Spin conditions in density-matrix bounds: SbH₂, (7e, 6o)

The model geometry is C2v, with these bond lengths in Å: each Sb–H 1.72. Angle: H1–Sb–H2 90°. H is the Coulomb Hamiltonian of 7 electrons in the 6 natural orbitals of a ²B₁ CASSCF/def2-SVP (core potential on Sb) solution, with 9 inner orbitals (4 a₁, 1 a₂, 2 b₁, 2 b₂) kept full. This finite model is defined by its integrals in double precision, and its lower bounds say nothing about the continuum.

Orbitals (C2v labels; main atomic weights):
1 (a₁): on Sb; Sb 5s 86%
2 (a₁): σ(Sb–H); Sb 5p 55%, H 1s 44%
3 (b₂): σ(Sb–H); H 1s 56%, Sb 5p 42%
4 (b₁): Sb 5pπ
5 (b₂): σ*(Sb–H); Sb 5p 55%, H 1s 43%
6 (a₁): σ*(Sb–H); H 1s 47%, Sb 5p 38%

The determinant Φ with occupations |222100⟩ and unpaired spins up lies at −240.3894 hartree. E is H's lowest doublet eigenvalue, in millihartree (mEh) from there, and −E will be called the correlation energy. How much does each way of imposing the spin tighten the lower bound, and can the bounds order the doublet and the quartet of this H?

Energy bounds are rounded outwards (lower ones down, upper ones up). The gaps and percentages that follow come from the printed numbers.

⟨H⟩ is linear in the one- and two-electron density matrices (the moments), so its minimum under conditions that every state obeys is a lower bound, here certified in interval arithmetic. The minimizing moments are called the optimum. With annihilators a, occupations n = a†a and their total N, ⟨B†B⟩ ≥ 0 for any linear combination B of monomials aa (D), a†a† (Q) or a†a (G). For aaa (T1) or a†aa (T2), the three-electron terms cancel in ⟨B†B + BB†⟩ ≥ 0. T2′ is ⟨B†B + CC†⟩ ≥ 0, where C is of type a†aa and B adds single annihilators to it.

Full CI (49 ²B₁ functions) gives a state Ψ with the leading weights |222100⟩ 0.960, |211111⟩ 0.016, |220120⟩ 0.0071, |220102⟩ 0.0040, |202102⟩ 0.0040, |202120⟩ 0.0035 and occupations 1.996, 1.967, 1.960, 1.000, 0.042, 0.035. Ψ proves E ≤ −38.752 and is numerically exact, so a lower bound's gap to that is its own slack. The lowest quartet (⁴A₂, led by |212110⟩ 0.711, |122110⟩ 0.134) is at most 258.159 and the lowest sextet (⁶B₁, led by |211111⟩ 0.897, |121111⟩ 0.095) is at most 584.2.

With only ⟨X(N − 7)⟩ = 0, for X = 1 or a†a, every spin is admitted. ⟨X(S_z − 1/2)⟩ = 0 admits every S ≥ 1/2. ⟨S²⟩ = 3/4 can also be put on spin-averaged moments. One can also fix ⟨S²⟩ together with any S_z of the doublet. In the top component, S_z = 1/2, which is Ψ's and has 4 ↑ and 3 ↓ electrons, ⟨S₋S₊⟩ = 3/4 − 1/2×3/2 = 0, so ⟨XS₊⟩ = 0 as well.

Lower bounds on E, with gaps over the correlation energy:
imposed | moments | DQG | DQG+T1 | DQG+T1+T2′ | seconds | ⟨S²⟩ at DQG
no spin | 135 | −44.20 (14%) | −40.662 (4.9%) | −38.796 (0.11%) | 0.04/0.06/0.2 | 0.77
S², averaged | 135 | −44.16 (14%) | −40.423 (4.3%) | −38.790 (0.098%) | 0.03/0.06/0.2 | 0.75
S_z = 1/2 alone | 314 | −40.700 (5.0%) | −39.301 (1.4%) | −38.759 (0.018%) | 0.09/0.2/0.8 | 0.75
S², S_z = 1/2, S₊ | 314 | −40.579 (4.7%) | −39.286 (1.4%) | −38.758 (0.015%) | 0.09/0.2/0.8 | 0.75

The top component closes 66% of the averaged DQG gap. In a true doublet, the projection theorem gives that component's n↑, n↓ = n/2 ± 2/3 ⟨s·S⟩ for an orbital with occupation n and spin s. At the DQG optima (uncertified):
orbital | n↑, n↓ in Ψ | top component | averaged n | averaged ⟨s·S⟩ | implied n↑, n↓
1 | 0.998, 0.997 | 0.997, 0.996 | 1.988 | −0.004 | 0.991, 0.997
2 | 0.984, 0.983 | 0.984, 0.981 | 1.962 | 0.003 | 0.983, 0.979
3 | 0.980, 0.979 | 0.980, 0.978 | 1.955 | 0.002 | 0.979, 0.976
4 | 0.997, 0.003 | 0.996, 0.006 | 1.013 | 0.745 | 1.003, 0.010
5 | 0.022, 0.020 | 0.024, 0.022 | 0.047 | 0.007 | 0.028, 0.019
6 | 0.019, 0.017 | 0.018, 0.017 | 0.036 | −0.003 | 0.016, 0.020
No doublet has n₄↑ = 1.003.

Even in the top component, the DQG optimum violates T1, for example on orbitals 2 [σ(Sb–H)] and 4 [Sb 5pπ]. For B = a₄↓a₄↑a₂↓ (braces are anticommutators), {B†, B} = n₂↓n₄↑n₄↓ + (1−n₂↓)(1−n₄↑)(1−n₄↓) = 1 − n₂↓ − n₄↑ − n₄↓ + n₂↓n₄↑ + n₂↓n₄↓ + n₄↑n₄↓ has the rounded mean 0.0000 in Ψ, but −0.0013 in that optimum. Alone, this inequality gives E ≥ −40.571, closing 0.4% of the gap.

There too, the DQG optimum violates T2, for example on orbitals 3 [σ(Sb–H)] and 4 [Sb 5pπ]. For B = a†₃↑a₄↓a₄↑, {B†, B} = (1−n₃↑)n₄↑n₄↓ + n₃↑(1−n₄↑)(1−n₄↓) = n₃↑ − n₃↑n₄↑ − n₃↑n₄↓ + n₄↑n₄↓ has the rounded mean 0.0000 in Ψ, but −0.0015 in that optimum. Alone, this inequality gives E ≥ −40.567, closing 0.7% of the gap.

With averaged moments, the DQG optimum violates T1, for example on orbitals 1 [on Sb], 2, 3 [σ(Sb–H)] and 5, 6 [σ*(Sb–H)]. Take B₁ = a₆↑a₂↑a₁↑ and B₂ = a₅↑a₃↑a₁↑.
rounded mean of | averaged Ψ | DQG
{B₁†, B₁} = n₁↑n₂↑n₆↑ + (1−n₁↑)(1−n₂↑)(1−n₆↑) = 1 − n₁↑ − n₂↑ − n₆↑ + n₁↑n₂↑ + n₁↑n₆↑ + n₂↑n₆↑ | 0.0090 | 0.0068
{B₂†, B₂} = n₁↑n₃↑n₅↑ + (1−n₁↑)(1−n₃↑)(1−n₅↑) | 0.0085 | 0.0036
{B₁†, B₂} = [n₁↑ + (1−n₁↑)]a†₂↑a†₆↑a₅↑a₃↑ = a†₂↑a†₆↑a₅↑a₃↑ | 0.0079 | 0.0073
In the last column the cross term's size exceeds the Cauchy–Schwarz limit √(0.0068×0.0036) = 0.0049. For B = B₁ − B₂, ⟨B†B + BB†⟩ = 0.0068 + 0.0036 − 2×0.0073 = −0.0042, against 0.0017 in the averaged Ψ.

The quartet is bounded with averaged moments and ⟨S²⟩ = 15/4. With the top component's bounds and the two trial energies, that encloses its height above the doublet.
conditions | quartet ≥ | at least | at most
DQG | 177.6 | 177.6 − (−38.752) = 216.352 | 258.159 − (−40.579) = 298.738
DQG+T1 | 191.7 | 191.7 − (−38.752) = 230.452 | 258.159 − (−39.286) = 297.445
DQG+T1+T2′ | 193.5 | 193.5 − (−38.752) = 232.252 | 258.159 − (−38.758) = 296.917
DQG proves that the doublet is the lower of the two in these orbitals, and the last rung pins the splitting to a width of 64.665, or 22% of the trial energies' difference.